9 repelling beads joined by 11 springs

Classical beads a to i move in three dimensions. Each of the springs ab, ad, bc, bd, bi, de, ef, eg, fg, fh, fi has the energy r²/2, and each of the 36 pairs of beads adds 1/r, r being their distance. Springs can cross. Enclose the lowest energy E₀.

Bounds are rounded outwards (lower ones down, upper ones up), the best c down, and energies in other dimensions up. Gaps come from the printed bounds.

For any w > 0, 1/r ≥ m(w) − wr²/2 with m = (3/2)w^(1/3), and equality at w = 1/r³. Giving each pair a weight w leaves Σ m(w) plus a quadratic form in the positions, with the matrix Ω = L − L(w), where L is the springs' graph Laplacian and L(w) that of the weights. So Ω ⪰ 0 proves E₀ ≥ Σ m(w).

Equal weights. The degrees are 2, 4, 1, 3, 3, 4, 2, 1, 2, and det(λ − L) = λ(λ − 1)(λ − 3)(λ² − 7λ + 9)(λ⁴ − 11λ³ + 38λ² − 43λ + 13). Its lowest nonzero root, 0.4765, must cover the eigenvalue 9w of L(w), so w = 0.05294 (rounded down) and E₀ ≥ 20.27.

Paths. There are 11, 15, 7, 3 pairs at graph distances D = 1, 2, 3, 4. Try w = c/D³. By Cauchy–Schwarz a pair's r² is at most D times the sum of r² along a shortest path, so it loads each spring there by c/D², shared equally among such paths. The loads, divided by c, are
de: 1 + 4/4 + 4/9 + 1/16 = 2.5069
bi fi: 1 + 4/4 + 3/9 + 2/16 = 2.4583
bc fh: 1 + 3/4 + 2/9 + 2/16 = 2.0972
bd ef: 1 + 3/4 + (3/2)/9 + (1/2)/16 = 1.9479
ab fg: 1 + 2/4 + (1/2)/9 + (1/2)/16 = 1.5868
ad eg: 1 + 1/4 + (3/2)/9 + (1/2)/16 = 1.4479
Loads up to 1 keep Ω ⪰ 0, so c ≈ 0.3989. The unrounded c gives m ≈ 1.1042, 0.5521, 0.3681, 0.2760 and E₀ ≥ 23.83. Testing Ω directly allows c = 0.5002, for 25.69.

Free weights. E is convex in the Gram matrix of the beads, so its minimum in 8 dimensions is easy to find, and its unrounded distances give the best w, here rounded down.
pairs | D | r | w | m
ab fg | 1 | 1.172 | 0.62 | 1.27905
ad eg | 1 | 1.086 | 0.779 | 1.38018
bc fh | 1 | 1.313 | 0.441 | 1.14175
bd ef | 1 | 1.250 | 0.512 | 1.20000
bi fi | 1 | 1.452 | 0.326 | 1.03236
de | 1 | 1.435 | 0.338 | 1.04487
ac gh | 2 | 1.979 | 0.129 | 0.75792
ae dg | 2 | 2.521 | 0.0623 | 0.59464
ai gi | 2 | 2.437 | 0.0691 | 0.61553
be df | 2 | 2.325 | 0.0795 | 0.64498
bf | 2 | 2.678 | 0.052 | 0.55988
cd eh | 2 | 2.518 | 0.0626 | 0.59559
ci hi | 2 | 2.378 | 0.0743 | 0.63060
di ei | 2 | 1.795 | 0.172 | 0.83419
af bg | 3 | 3.322 | 0.0272 | 0.45111
ag | 3 | 3.608 | 0.0212 | 0.41515
bh cf | 3 | 3.793 | 0.0183 | 0.39528
ce dh | 3 | 3.623 | 0.021 | 0.41384
ah cg | 4 | 4.579 | 0.0104 | 0.32742
ch | 4 | 4.727 | 0.00946 | 0.31724
Ω has the diagonal 0.282, 1.924, 0.234, 0.974, 0.974, 1.924, 0.282, 0.234, 0.717, and exact elimination finds only the positive pivots 0.282, 1.41, 0.07, 0.326, 0.169, 1.41, 0.003, 0.003. So E₀ ≥ 26.926. Weights of 14 digits (<0.01 s) give 26.938297, and with the best of 150 descents in 3D,
26.938297 ≤ E₀ ≤ 26.938298.

Relative to the upper bound, the gap is 25% with equal weights, 12% with paths, 4.6% with the best c and under 0.0001% with free weights. The relaxed optimum spans 2 dimensions (numerically), with Σx² = 22.3, 5.84 along its principal axes. In a ground state the form ½ Σ Ω_ij x_i·x_j of the 14-digit weights can't exceed their gap, 1×10⁻⁶. Past its lowest 3, the eigenvalues of that Ω exceed 0.088, so the squared distances from a plane sum to at most 3×10⁻⁵. In 1D the best found is 31.955.